Density-matrix bounds for thionyl chloride (SOCl₂) as the S–O bond stretches, (6e, 6o)

The model geometry is Cs, with these bond lengths in Å: each S–Cl 2.12; S–O 1.45. Angles: Cl1–S–Cl2 97°, Cl1–S–O 108°. From there S–O is set to r = 1.2, 1.45, 1.7, 2.1 and 2.5 Å, the pieces moving rigidly. At each point H is the Coulomb Hamiltonian of 6 electrons in the 6 natural orbitals of a ¹A′ CASSCF/cc-pVDZ solution, with 26 inner orbitals (16 a′, 10 a″) kept full. This finite model is defined by its integrals in double precision, and its lower bounds say nothing about the continuum.

Orbitals at 1.45 Å (Cs labels; main atomic weights; outer means beyond the valence shells):
1 (a′): σ(S–O); O 2p 66%, S 3p 29%
2 (a′): on O; O 2p 83%
3 (a″): π(S–O); O 2p 82%, S 3p 9%
4 (a″): mixed; S 3p 37%, Cl 3p 14%, non-valence 33%
5 (a′): partly outer
6 (a′): σ*(S–O); S 3p 41%, O 2p 22%, non-valence 19%

E(r) is H's lowest singlet eigenvalue, in millihartree (mEh) from −1391.314 hartree. The correlation energy will mean its depth below the restricted Hartree–Fock solution of H that is reached from Φ, the closed-shell determinant of these orbitals with most weight in that state. How do the lower bounds hold up along this path, and do MP2 or coupled cluster fall below them?

Energy bounds are rounded outwards (lower ones down, upper ones up), and MP2, CCSD and CCSD(T) energies towards E. The bounds' gaps, and the percentages that follow, come from the printed numbers.

⟨H⟩ is linear in the one- and two-electron density matrices (the moments), so its minimum under conditions that every state obeys is a lower bound, here certified in interval arithmetic. The minimizing moments are called the optimum. With annihilators a, occupations n = a†a and their total N, ⟨B†B⟩ ≥ 0 for any linear combination B of monomials aa (D), a†a† (Q) or a†a (G). For aaa (T1) or a†aa (T2), the three-electron terms cancel in ⟨B†B + BB†⟩ ≥ 0. The moments are spin-invariant, and obey the sum rules ⟨X(N − 6)⟩ = ⟨XS_z⟩ = 0 for X = 1 or a†a.

Full CI gives the trial state Ψ (¹A′), which is numerically exact, so the gaps below are the lower bounds' own slack.
r | natural occupations | weight of Φ | correlation energy | E ≤
1.2 Å | 1.99 1.98 1.97 0.03 0.02 0.01 | 0.97 | 92.0 | 27.550
1.45 Å | 1.97 1.97 1.96 0.04 0.03 0.03 | 0.95 | 116 | −116.315
1.7 Å | 1.96 1.95 1.95 0.06 0.05 0.04 | 0.93 | 131 | −76.577
2.1 Å | 1.96 1.95 1.91 0.11 0.04 0.03 | 0.91 | 108 | 25.357
2.5 Å | 1.99 1.89 1.88 0.22 0.01 0.01 | 0.88 | 65.8 | 71.887

Lower bounds, with each gap as a share of the correlation energy:
r | DQ | DQG | DQG+T1 | DQG+T1+T2
1.2 Å | −422 (489%) | 25.961 (1.7%) | 26.309 (1.3%) | 27.325 (0.24%)
1.45 Å | −743 (540%) | −119.20 (2.5%) | −118.68 (2.0%) | −116.803 (0.42%)
1.7 Å | −852 (592%) | −81.32 (3.6%) | −80.59 (3.1%) | −77.449 (0.67%)
2.1 Å | −720 (690%) | 17.27 (7.5%) | 21.54 (3.5%) | 24.661 (0.64%)
2.5 Å | −220 (444%) | 69.00 (4.4%) | 69.82 (3.1%) | 71.659 (0.35%)
mean seconds | 0.02 | 0.05 | 0.09 | 0.4

Next is the DQG optimum, uncertified. An eigenvalue is the least value of a condition's mean square over B with coefficients of norm 1 (– if above −10⁻⁵).
r | DQG gap | largest difference from Ψ's occupations | T1 eigenvalue | T2 eigenvalue | gap closed by T1
1.2 Å | 1.589 | 0.0012 | −0.00086 | −0.0012 | 22%
1.45 Å | 2.885 | 0.0027 | −0.0030 | −0.0040 | 18%
1.7 Å | 4.743 | 0.0056 | −0.0067 | −0.0088 | 15%
2.1 Å | 8.087 | 0.020 | −0.012 | −0.015 | 53%
2.5 Å | 2.887 | 0.031 | −0.0034 | −0.0037 | 28%

At 1.45 Å, Ψ has the leading weights |222000⟩ 0.951, |211110⟩ 0.011, |121101⟩ 0.0086 (digits are occupations of that point's natural orbitals, in order). The DQG optimum violates T1, for example on orbitals 1 [σ(S–O)], 2 [on O], 5 [partly outer] and 6 [σ*(S–O)]. Take B₁ = a₆↓a₂↑a₁↑ and B₂ = a₅↑a₂↓a₂↑ (braces are anticommutators).
rounded mean of | Ψ | DQG
{B₁†, B₁} = n₁↑n₂↑n₆↓ + (1−n₁↑)(1−n₂↑)(1−n₆↓) = 1 − n₁↑ − n₂↑ − n₆↓ + n₁↑n₂↑ + n₁↑n₆↓ + n₂↑n₆↓ | 0.0071 | 0.0070
{B₂†, B₂} = n₂↑n₂↓n₅↑ + (1−n₂↑)(1−n₂↓)(1−n₅↑) | 0.0006 | −0.0001
{B₁†, B₂} = −[n₂↑ + (1−n₂↑)]a†₁↑a†₆↓a₅↑a₂↓ = −a†₁↑a†₆↓a₅↑a₂↓ | 0.0009 | 0.0027
The last column's −0.0001 for B₂ is already impossible, and the cross term makes it worse. For B = B₁ − 2B₂, ⟨B†B + BB†⟩ = 0.0070 − 4×0.0001 − 4×0.0027 = −0.0042, against 0.0059 in Ψ. Alone, this 2×2 block gives E ≥ −119.17, closing 1.0% of the gap.

That optimum also violates T2, for example on orbitals 1 [σ(S–O)], 2 [on O], 5 [partly outer] and 6 [σ*(S–O)]. Take B₁ = a†₆↓a₆↑a₂↓ and B₂ = a†₅↑a₆↑a₁↑.
rounded mean of | Ψ | DQG
{B₁†, B₁} = n₂↓n₆↑(1−n₆↓) + (1−n₂↓)(1−n₆↑)n₆↓ = n₆↓ + n₂↓n₆↑ − n₂↓n₆↓ − n₆↑n₆↓ | 0.0076 | 0.0071
{B₂†, B₂} = n₁↑(1−n₅↑)n₆↑ + (1−n₁↑)n₅↑(1−n₆↑) | 0.0013 | 0.0003
{B₁†, B₂} = −[n₆↑ + (1−n₆↑)]a†₂↓a†₅↑a₆↓a₁↑ = −a†₂↓a†₅↑a₆↓a₁↑ | 0.0009 | 0.0027
In the last column the cross term's size exceeds the Cauchy–Schwarz limit √(0.0071×0.0003) = 0.0015. For B = B₁ − 2B₂, ⟨B†B + BB†⟩ = 0.0071 + 4×0.0003 − 4×0.0027 = −0.0025, against 0.0092 in Ψ. Alone, this 2×2 block gains next to nothing.

At 2.1 Å, where the DQG gap is largest in mEh, Ψ has the leading weights |222000⟩ 0.913, |220200⟩ 0.028, |211110⟩ 0.017. The DQG optimum violates T1, for example on orbitals 3 [σ(S–O)], 4 [σ*(S–O)] and 5 [partly outer]. Take B₁ = a₅↑a₄↑a₃↓ and B₂ = a₅↓a₄↑a₃↑.
rounded mean of | Ψ | DQG
{B₁†, B₁} = n₃↓n₄↑n₅↑ + (1−n₃↓)(1−n₄↑)(1−n₅↑) = 1 − n₃↓ − n₄↑ − n₅↑ + n₃↓n₄↑ + n₃↓n₅↑ + n₄↑n₅↑ | 0.010 | 0.003
{B₂†, B₂} = n₃↑n₄↑n₅↓ + (1−n₃↑)(1−n₄↑)(1−n₅↓) | 0.001 | −0.001
{B₁†, B₂} = [n₄↑ + (1−n₄↑)]a†₃↓a†₅↑a₅↓a₃↑ = a†₃↓a†₅↑a₅↓a₃↑ | 0.002 | 0.005
The last column's −0.001 for B₂ is already impossible, and the cross term makes it worse. For B = B₁ − B₂, ⟨B†B + BB†⟩ = 0.003 − 0.001 − 2×0.005 = −0.008, against 0.007 in Ψ. Alone, this 2×2 block gives E ≥ 17.64, closing 4.6% of the gap.

That optimum also violates T2, for example on orbitals 2 [O 2p], 4 [σ*(S–O)] and 5 [partly outer]. Take B₁ = a†₂↓a₅↑a₄↑ and B₂ = a†₄↓a₅↑a₂↑.
rounded mean of | Ψ | DQG
{B₁†, B₁} = (1−n₂↓)n₄↑n₅↑ + n₂↓(1−n₄↑)(1−n₅↑) = n₂↓ − n₂↓n₄↑ − n₂↓n₅↑ + n₄↑n₅↑ | 0.922 | 0.909
{B₂†, B₂} = n₂↑(1−n₄↓)n₅↑ + (1−n₂↑)n₄↓(1−n₅↑) | 0.005 | 0.001
{B₁†, B₂} = −[n₅↑ + (1−n₅↑)]a†₄↑a†₄↓a₂↓a₂↑ = −a†₄↑a†₄↓a₂↓a₂↑ | 0.068 | 0.067
For B = B₁ − 9B₂, the last column gives ⟨B†B + BB†⟩ = 0.909 + 81×0.001 − 18×0.067 = −0.216, against 0.103 in Ψ. Alone, this 2×2 block gives E ≥ 17.34, closing 0.9% of the gap.

At 2.5 Å, Ψ has the leading weights |222000⟩ 0.879, |220200⟩ 0.052, |202200⟩ 0.050. The DQG optimum violates T2, for example on orbitals 2 [O 2p] and 5, 6 [outer O p]. For B = a†₆↑a₅↑a₂↑, {B†, B} = n₂↑n₅↑(1−n₆↑) + (1−n₂↑)(1−n₅↑)n₆↑ = n₆↑ + n₂↑n₅↑ − n₂↑n₆↑ − n₅↑n₆↑ has the mean 0.0005 in Ψ, but −0.0010 in that optimum. Alone, this inequality, the better of two tried, gives E ≥ 69.08, closing 2.8% of the gap.

MP2, CCSD (iterated from the CISD amplitudes) and CCSD(T) are floating-point values for the same H, on the restricted Hartree–Fock solution that Φ relaxes to. A value below a lower bound is marked with the first rung that shows it. Unmarked values lie above E.
r | HOMO–LUMO gap (hartree) | MP2 | CCSD | CCSD(T)
1.2 Å | 1.28 | 28.90 | 28.09 | 27.96
1.45 Å | 1.02 | −120.2 < DQG | −114.86 | −115.40
1.7 Å | 0.84 | −80.8 < DQG+T1 | −73.6 | −75.30
2.1 Å | 0.64 | 48.3 | 29.9 | 25.97
2.5 Å | 0.61 | 93.7 | 73.05 | 72.19
MP2 is below this H's exact energy at 1.45 Å and 1.7 Å, at 1.45 Å by at least −116.803 − (−120.2) = 3.397 mEh (2.9% of the correlation energy).

One point's lower bound and another's upper bound enclose E(2.5 Å) − E(1.45 Å), which the trial energies put at 188.202.
conditions | at least | at most | width over that
DQG | 69.00 − (−116.315) = 185.315 | 71.887 − (−119.20) = 191.087 | 3.1%
DQG+T1 | 69.82 − (−116.315) = 186.135 | 71.887 − (−118.68) = 190.567 | 2.4%
DQG+T1+T2 | 71.659 − (−116.315) = 187.974 | 71.887 − (−116.803) = 188.69 | 0.38%
DQG proves that 1.45 Å is the lowest of these points in this orbital space, whereas DQ cannot rule out 1.2 Å, 1.7 Å, 2.1 Å or 2.5 Å.